The best order of 7 unequal inverse-square repellers in a linear harmonic trap

7 classical particles move on the x axis: 2 of kind A (charge q = 1, trap energy 0.5x²), 1 of kind B (charge q = 2, trap energy x²), 3 of kind C (charge q = 6, trap energy 3x²) and 1 of kind D (charge q = 9, trap energy 4.5x²). A pair at distance r adds qq′/r². Find the order in the ground state, and enclose its energy E₀.

Bounds, including the cost of other orders, are rounded outwards (lower ones down, upper ones up), and the closest rival's energy down and its slack up. Percentages come from the printed bounds.

Clusters first. Write each trap energy as kx²/2. The k total 31, so Lagrange's identity bounds the trap energy below by Σ_pairs kk′r²/62, and each pair can be minimized alone.
pair | number | energy | best r | minimum
AA | 1 | (1/62)r² + 1/r² | 2.806 | 0.2540
AB | 2 | (1/31)r² + 2/r² | 2.806 | 0.5080
AC | 6 | (3/31)r² + 6/r² | 2.806 | 1.5240
AD | 2 | (9/62)r² + 9/r² | 2.806 | 2.2860
BC | 3 | (6/31)r² + 12/r² | 2.806 | 3.0480
BD | 1 | (9/31)r² + 18/r² | 2.806 | 4.5720
CC | 3 | (18/31)r² + 36/r² | 2.806 | 9.1440
CD | 3 | (27/31)r² + 54/r² | 2.806 | 13.7160
So E₀ ≥ 97.28. The sum of a triple's three such pair energies has the minimum (certified as below) ABA 1.481 (×1), ACA 3.556 (×3), ADA 5.090 (×1), ACB 5.563 (×6), ADB 7.874 (×2), ACC 13.439 (×6), ADC 18.884 (×6), BCC 17.618 (×3), BDC 23.961 (×3), CCC 33.597 (×1), CDC 43.614 (×3). Each pair lies in 5 triples, and dividing the total by 5 gives E₀ ≥ 109.89. The 35 clusters of 4, divided by 10, give 122.14. The 21 clusters of 5, divided by 10, give 133.20.

In a fixed order each pair energy is convex in x′ − x, so it lies above its tangent at trial positions, a constant force 2qq′/r³. The particles then decouple. With G the net force on one from the others, minimizing kx²/2 − Gx gives E ≥ E_trial − Σ (kx − G)²/(2k) for that whole order. Take ABCDCCA at −4.616, −3.565, −2.182, −0.444, 1.235, 2.85, 4.329. For each later particle, a row gives the distance, the pair energy and the force on that particle.
A₁ | 1.051, 1.81061, 3.4455 | 2.434, 1.01277, 0.8322 | 4.172, 0.51708, 0.2479 | 5.851, 0.17526, 0.0599 | 7.466, 0.10764, 0.0288 | 8.945, 0.0125, 0.0028
B₂ | 1.383, 6.27389, 9.0729 | 3.121, 1.84793, 1.1842 | 4.8, 0.52083, 0.217 | 6.415, 0.2916, 0.0909 | 7.894, 0.03209, 0.0081
C₃ | 1.738, 17.87698, 20.5719 | 3.417, 3.08328, 1.8047 | 5.032, 1.42174, 0.5651 | 6.511, 0.14153, 0.0435
D₄ | 1.679, 19.15545, 22.8177 | 3.294, 4.97676, 3.0217 | 4.773, 0.39506, 0.1655
C₅ | 1.615, 13.80249, 17.0929 | 3.094, 0.62677, 0.4052
C₆ | 1.479, 2.74293, 3.7092
particle | G | kx | slack
A₁ | −4.6171 | −4.616 | 6.1×10⁻⁷
B₂ | −7.1276 | −7.13 | 1.4×10⁻⁶
C₃ | −13.0801 | −13.092 | 1.2×10⁻⁵
D₄ | −4.0009 | −3.996 | 1.3×10⁻⁶
C₅ | 7.4012 | 7.41 | 6.5×10⁻⁶
C₆ | 17.0902 | 17.1 | 8.0×10⁻⁶
A₇ | 4.3343 | 4.329 | 1.4×10⁻⁵
The rows' pair energies sum to 3.63586 + 8.96634 + 22.52353 + 24.52727 + 14.42926 + 2.74293, and the trap adds 76.84673. The minimum for ABCDCCA is therefore in [153.6718, 153.6720].

trial for ABCDCCA | lower | upper | gap/E₀
equal spacing 1.5 from −4.8, matched to the equilibrium | 122 | 158 | 23%
equilibrium rounded to 0.1 | 149.9 | 154.0 | 2.7%
equilibrium rounded to 0.01 | 153.620 | 153.675 | 0.036%
equilibrium rounded to 0.001 | 153.671885 | 153.671929 | 2.9×10⁻⁵%
Measured from the final upper bound, the cluster bounds leave 37%, 28%, 21% and 13%.

The closest rival, AACDCCB, taken at −4.61, −3.73, −2.46, −0.69, 0.98, 2.55, 4.07, has the unbalanced forces 0.0614, −0.0059, −0.0779, −0.072, −0.1578, 0.3001, −0.0579, so it can't go below its energy less its slack, 153.844 − 0.014 = 153.83. Certifying all 210 orders (up to reflection) at their equilibria, in interval arithmetic, took 0.5 s. The table has the lowest 14 and the highest two.
rank | order | spacings | E, at least
1 | ABCDCCA | 1.05, 1.38, 1.74, 1.68, 1.61, 1.48 | 153.671922
2 | AACDCCB | 0.88, 1.27, 1.77, 1.67, 1.58, 1.52 | 153.843
3 | AACCDCB | 0.87, 1.26, 1.57, 1.67, 1.78, 1.53 | 153.872
4 | ABCCDCA | 1.05, 1.37, 1.54, 1.67, 1.82, 1.49 | 154.147
5 | ACCDCAB | 1.48, 1.61, 1.68, 1.73, 1.17, 0.92 | 154.476
6 | ACDCCAB | 1.49, 1.82, 1.67, 1.54, 1.16, 0.92 | 154.96
7 | ABDCCCA | 1.07, 1.58, 1.68, 1.48, 1.60, 1.47 | 155.51
8 | ACADCCB | 1.47, 1.07, 1.17, 1.66, 1.57, 1.51 | 156.03
9 | ACCDACB | 1.48, 1.61, 1.67, 1.15, 1.04, 1.51 | 156.13
10 | AADCCCB | 0.89, 1.46, 1.70, 1.48, 1.56, 1.51 | 156.18
11 | AABCDCC | 0.84, 0.88, 1.29, 1.70, 1.69, 1.67 | 156.19
12 | ACCCDAB | 1.47, 1.60, 1.48, 1.68, 1.35, 0.94 | 156.23
13 | AACCCDB | 0.87, 1.25, 1.56, 1.48, 1.70, 1.73 | 156.35
14 | ACBDCCA | 1.47, 1.21, 1.31, 1.67, 1.61, 1.48 | 156.44
209 | CCAABCD | 1.59, 0.88, 0.51, 0.61, 1.03, 1.70 | 176.09
210 | CCBAACD | 1.60, 1.04, 0.61, 0.51, 0.87, 1.70 | 176.16
The first equilibrium's energy is at most 153.671923. So 153.671922 ≤ E₀ ≤ 153.671923, and the ground state is ABCDCCA. Any inequivalent order costs at least 0.17 more, about 0.11% of E₀.